Rydberg blockade on a 36-site patch of the triangular lattice, at detuning Δ = 2

36 atoms sit on a triangular grid of spacing 1 (dots are empty):
   .   1   2   3   4   .
 .   5   6   7   8   9
  10  11  12  13  14  15
16  17  18  19  20  21
  22  23  24  25  26  27
 .  28  29  30  31  32
   .  33  34  35  36   .
A radius of 1.3 blockades 87 pairs. No such pair may be doubly excited. In units of half the Rabi frequency, H = −Σ σˣᵢ − Δk on the allowed configurations, where k counts excited atoms and Δ = 2. Bound the lowest energy E₀.

Bounds, including those on Hψ/ψ, ⟨k⟩ and the cliques' levels, are rounded outwards (lower ones down, upper ones up) unless marked ≈. Widths come from the printed bounds.

Keeping the blockade only inside the cliques {1,2,6}, {3,4,8}, {5,10,11}, {7,12,13}, {9,14,15}, {16,17,22}, {18,23,24}, {19,20,25}, {21,26,27}, {28,29,33}, {30,34,35}, {31,32,36} enlarges the space, which can only lower the energy. Each clique is then a superatom whose drive grows as √size, with lowest level −(2 + √(4 + 4×3))/2 = −3, so E₀ ≥ −12×3 = −36.

Off-diagonal elements are ≤ 0, so E₀ ≥ min Hψ/ψ for any ψ > 0 (Barta). The N(k) configurations with k excitations leave at most F(k) atoms free to be excited. Take ψ = 1ᵏ. Then Hψ/ψ (last column) is lowest for an excited set that leaves the most free:
k | N | such a set | its free atoms | F | −k − 2k − F ≥
0 | 1 | {} | {1…36} | 36 | −36
1 | 36 | {1} | {3,4,7…36} | 32 | −35
2 | 543 | {4,15} | {1,2,5,6,7,10,11,12,13,16…20,22…36} | 29 | −35
3 | 4491 | {4,15,27} | {1,2,5,6,7,10,11,12,13,16…20,22,23,24,25,28,29,30,31,33,34,35,36} | 26 | −35
4 | 22,403 | {4,15,27,36} | {1,2,5,6,7,10,11,12,13,16…20,22,23,24,25,28,29,30,33,34} | 23 | −35
5 | 69,941 | {1,4,7,11,16} | {14,15,19,20,21,23…36} | 19 | −34
6 | 137,516 | {1,4,7,11,15,16} | {19,20,23…36} | 16 | −34
7 | 167,559 | {1,4,7,11,15,16,27} | {19,20,23,24,25,28,29,30,31,33,34,35,36} | 13 | −34
8 | 121,852 | {1,3,9,13,21,25,32,35} | {10,11,16,17,18,22,23,28,29,33} | 10 | −34
9 | 49,671 | {1,3,9,13,21,25,32,33,35} | {10,11,16,17,18,22,23} | 7 | −34
10 | 10,281 | {1,4,7,11,16,19,23,30,33,36} | {14,15,21,26,27} | 5 | −35
11 | 912 | {1,3,9,10,13,18,21,22,25,32,35} | {29,33} | 2 | −35
12 | 24 | {1,3,9,10,13,18,21,22,25,29,32,35} | {} | 0 | −36
So this ψ gives E₀ ≥ −36.00. From above, ψ = 1.4ᵏ weights the rows by N×1.96ᵏ, mostly k = 5 (2.3%), k = 6 (9.0%), k = 7 (21.5%), k = 8 (30.6%), k = 9 (24.4%), k = 10 (9.9%) and k = 11 (1.7%). The unrounded weights give ⟨k⟩ ≥ 8.016, so E₀ ≤ −(2 + 2/1.4)⟨k⟩ ≤ −27.48.

Now let ψ be any function of k. Barta gives E₀ ≥ −34.35 if every ratio r(k) = ψ(k+1)/ψ(k) has F(k)r(k) ≤ 34.35 − 2k − k/r(k−1). Rounding each down:
  r(0) = 34.35/36 → 0.9541
  r(1) = (34.35 − 2 − 1/0.9541)/32 → 0.9781
  r(2) = (34.35 − 4 − 2/0.9781)/29 → 0.976
  r(3) = (34.35 − 6 − 3/0.976)/26 → 0.9721
  r(4) = (34.35 − 8 − 4/0.9721)/23 → 0.9667
  r(5) = (34.35 − 10 − 5/0.9667)/19 → 1.0093
  r(6) = (34.35 − 12 − 6/1.0093)/16 → 1.0253
  r(7) = (34.35 − 14 − 7/1.0253)/13 → 1.0402
  r(8) = (34.35 − 16 − 8/1.0402)/10 → 1.0659
  r(9) = (34.35 − 18 − 9/1.0659)/7 → 1.1294
  r(10) = (34.35 − 20 − 10/1.1294)/5 → 1.0991
  r(11) = (34.35 − 22 − 11/1.0991)/2 → 1.1709
and finally 34.35 − 24 − 12/1.1709 ≈ 0.10 ≥ 0. This is a tridiagonal eigenproblem with squared off-diagonals (k+1)F(k) = 36, 64, 87, 104, 115, 114, 112, 104, 90, 70, 55, 24. Rayleigh's upper bound replaces F(k) by its mean (k+1)N(k+1)/N(k), giving 36, 60.3, 74.4, 79.8, 78.0, 70.8, 59.7, 46.5, 33.0, 20.7, 10.7, 3.79.

Barta's and Rayleigh's bounds, each optimized separately, with parameters counted after symmetry and widths relative to the 6.0677 that driving provably gains below −24:
  ψ(k), from the two tridiagonal eigenvalues (12 parameters): [−34.3469, −27.6799], 110%
  a factor per excited atom (21 parameters, 8 s): [−36.0000, −30.0520], 98.0%
  × a function of k (32 parameters, 9 s): [−33.8317, −30.0536], 62%
  eigenvector (all 585,230 configurations, 5 s): [−30.0678, −30.0677]

With 32 parameters, the ψ found by minimizing ⟨H⟩ has min Hψ/ψ ≈ −64.04, while Barta's best ψ has ⟨H⟩ ≈ −28.00.

Elsewhere ψ(k) gives [−7.58, −7.06] at Δ = −4, [−19.79, −16.08] at Δ = 0 and [−241.21, −240.19] at Δ = 20. For large Δ the ends approach −12Δ − 24/Δ and −12Δ − 3.79/Δ.